Bounds on the spin states of a ligand-bridged chain of ions of spin 1, 1/2 and 1

The cluster has seven orbitals and nine electrons, with model parameters in eV:
- ions A and C: orbitals d₁ and d₂ at ε = −7; U = 6, J = 1
- ligands L and M: orbital p at ε = −3; U = 3
- ion B: orbital d₁ at ε = −3; U = 6
Each atom has Σ εᵢnᵢ + U Σ nᵢ↑nᵢ↓, plus Kanamori's (U − 5J/2)nᵢnⱼ − 2J Sᵢ·Sⱼ + J(c†ᵢ↑c†ᵢ↓cⱼ↓cⱼ↑ + h.c.) for each pair of its orbitals. The hopping −t Σσ (c†ᵢσ cⱼσ + h.c.) has t = 0.8 for A(d₁)–L(p), B(d₁)–L(p), B(d₁)–M(p) and C(d₁)–M(p).

E(S) is this finite model's lowest energy with total spin S, measured from −31 eV, the rounded minimum without hopping. Which spin is lowest, and how much of the Hilbert space does a proof need?

Bounds are rounded outwards (lower ones down, upper ones up, after a tiny safety margin that can shift even round values). Differences and percentages come from the printed numbers.

Write n(s) for an atom with n electrons and spin s. The atomic multiplets used below are
- A and C: 1(1/2) at −7; 2(1) at −11; 2(0) at −9; 3(1/2) at −8
- L and M: 0(0) at 0; 1(1/2) at −3; 2(0) at −3
- B: 0(0) at 0; 1(1/2) at −3; 2(0) at 0

Sort the states of spin S into classes by the multiplet on each atom, merging classes that differ by a symmetry of the bond pattern. If a state's parts have lengths xₖ, then ⟨H⟩ ≥ Σ fₖxₖ² − 2Σ τₖₗxₖxₗ, where fₖ is class k's atomic energy and τₖₗ, for l < k, is the norm of the hopping between two classes. So this comparison matrix's lowest eigenvalue bounds E(S) from below. H also conserves the parity of the electron count in each of {A(d₁), L(p), B(d₁), M(p), C(d₁)}, A(d₂) and C(d₂), so each parity sector can have its own matrix, and E(S) is at least the least of their bounds. Numerically a lowest state lies in (odd, odd, odd) for S = 1/2, 3/2 and 5/2. There the matrix has 28 classes for S = 1/2, 22 classes for S = 3/2 and six classes for S = 5/2, of which the table lists the main ones.

class | A L B M C | f | τ to earlier rows, S = 1/2 | τ to earlier rows, S = 3/2 | τ to earlier rows, S = 5/2 | x² at the bound, S = 3/2 | true weight
1 | 2(1) 2(0) 1(1/2) 2(0) 2(1) | 0 | – | – | – | 0.738 | 0.782
2 | 2(1) 2(0) 1(1/2) 2(0) 2(0) | 2 | – | – | no such state | 0.015 | 0.0001
3 | 2(1) 2(0) 2(0) 1(1/2) 2(1) | 3 | 1.13 to 1 | 1.13 to 1 | 1.13 to 1 | 0.089 | 0.092
4 | 3(1/2) 1(1/2) 1(1/2) 2(0) 2(1) | 3 | 1.13 to 1, 0.800 to 2 | 1.13 to 1, 0.800 to 2 | 1.13 to 1 | 0.128 | 0.106
5 | 3(1/2) 2(0) 1(1/2) 1(1/2) 2(1) | 3 | – | – | – | 0.002 | 0.001
6 | 2(1) 1(1/2) 2(0) 2(0) 2(0) | 5 | 0.800 to 2 | 0.800 to 2 | no such state | 0.0008 | <10⁻⁵
7 | 2(1) 2(0) 2(0) 1(1/2) 2(0) | 5 | 0.800 to 2 | 0.800 to 2 | no such state | 0.0008 | 0.0001
8 | 3(1/2) 1(1/2) 1(1/2) 2(0) 2(0) | 5 | 0.800 to 2 | 0.800 to 2 | no such state | 0.0007 | <10⁻⁵
9 | 3(1/2) 1(1/2) 1(1/2) 1(1/2) 3(1/2) | 6 | 1.13 to 4, 1.13 to 8 | 1.13 to 4, 0.800 to 8 | 1.13 to 4 | 0.005 | 0.003
10 | 3(1/2) 1(1/2) 2(0) 1(1/2) 2(1) | 6 | 0.800 to 3, 0.800 to 4, 0.800 to 5, 0.800 to 6 | 0.800 to 3, 0.800 to 4, 0.800 to 5, 0.800 to 6 | 0.800 to 3, 0.800 to 4, 0.800 to 5 | 0.008 | 0.007
11 | 3(1/2) 2(0) 0(0) 2(0) 2(1) | 6 | 1.13 to 4, 1.13 to 5 | 1.13 to 4, 1.13 to 5 | no such state | 0.005 | 0.003
12 | 2(1) 2(0) 2(0) 2(0) 1(1/2) | 7 | 0.980 to 3, 0.566 to 7 | 0.980 to 3, 0.566 to 7 | no such state | 0.002 | 0.001
13 | 3(1/2) 0(0) 2(0) 2(0) 2(1) | 9 | 0.980 to 3, 1.13 to 4, 0.566 to 7 | 0.980 to 3, 1.13 to 4, 0.566 to 7 | no such state | 0.005 | 0.004
14 | 3(1/2) 1(1/2) 2(0) 0(0) 3(1/2) | 12 | 1.39 to 9, 0.980 to 10, 0.800 to 13 | 1.39 to 9, 0.980 to 10, 0.800 to 13 | no such state | 0.0004 | 0.0003
the rest | … | … | … | … | … | 0.0006 | 0.0003

With their entries unrounded, the whole matrices' lowest eigenvalues are at least −0.868, −0.865 and −0.743. Next, keep all states below a cut in f. Alone they give an upper bound. Keeping their coupling to the rest, whose own block is replaced by floors from its comparison matrix, gives a lower bound. For S = 3/2 the cuts keep 2, 6, 60, 154 and 220 of 224 states. The last row is a verified diagonalization, and the others took 1.2 s in all.

method | E(1/2) | E(3/2) | E(5/2)
classes by charge alone | ≥ −1.218 | ≥ −1.047 | ≥ −0.743
classes by multiplet | ≥ −0.911 | ≥ −0.905 | ≥ −0.743
classes by multiplet and parity | ≥ −0.868 | ≥ −0.865 | ≥ −0.743
cut at 1 eV | [−0.868, 0.001] | [−0.865, 0.001] | [−0.743, 0.001]
cut at 3 eV | [−0.868, 0.001] | [−0.865, 0.001] | [−0.743, 0.001]
cut at 6 eV | [−0.858, −0.693] | [−0.853, −0.693] | [−0.743, −0.693]
cut at 10 eV | [−0.792, −0.787] | [−0.804, −0.798] | [−0.743, −0.742]
cut at 16 eV | [−0.791, −0.790] | [−0.804, −0.803] | [−0.743, −0.742]
all states | [−0.7910, −0.7909] | [−0.8031, −0.8030] | [−0.7421, −0.7420]

For S = 3/2 the multiplet bound in the sector shown misses the last row's upper end by 0.062 eV, or 7.7% of |E(3/2)|, which measures the gain from hopping. Making the true state's couplings between classes all negative changes nothing, so the slack comes from its parts not attaining the norms and floors. The ground state is a quartet, and the doublet is 12.0 to 12.2 meV higher. Given its upper bound, the rows down to the cut at 10 eV already exclude the other spins shown. Comparing the bounds by multiplet and parity with each other would wrongly favour S = 1/2.

With every hopping scaled, the bound by multiplet and parity and a numerical eigenvector give these brackets.

factor | E(1/2) | E(3/2) | E(5/2) | width/|E(3/2)|
0.25 | [−0.05339, −0.05301] | [−0.05339, −0.05308] | [−0.05276, −0.05275] | 0.58%
0.5 | [−0.2143, −0.2085] | [−0.2143, −0.2095] | [−0.20469, −0.20468] | 2.3%
1.5 | [−1.963, −1.672] | [−1.934, −1.717] | [−1.48414, −1.48413] | 13%
2 | [−3.417, −2.796] | [−3.315, −2.890] | [−2.34437, −2.34436] | 15%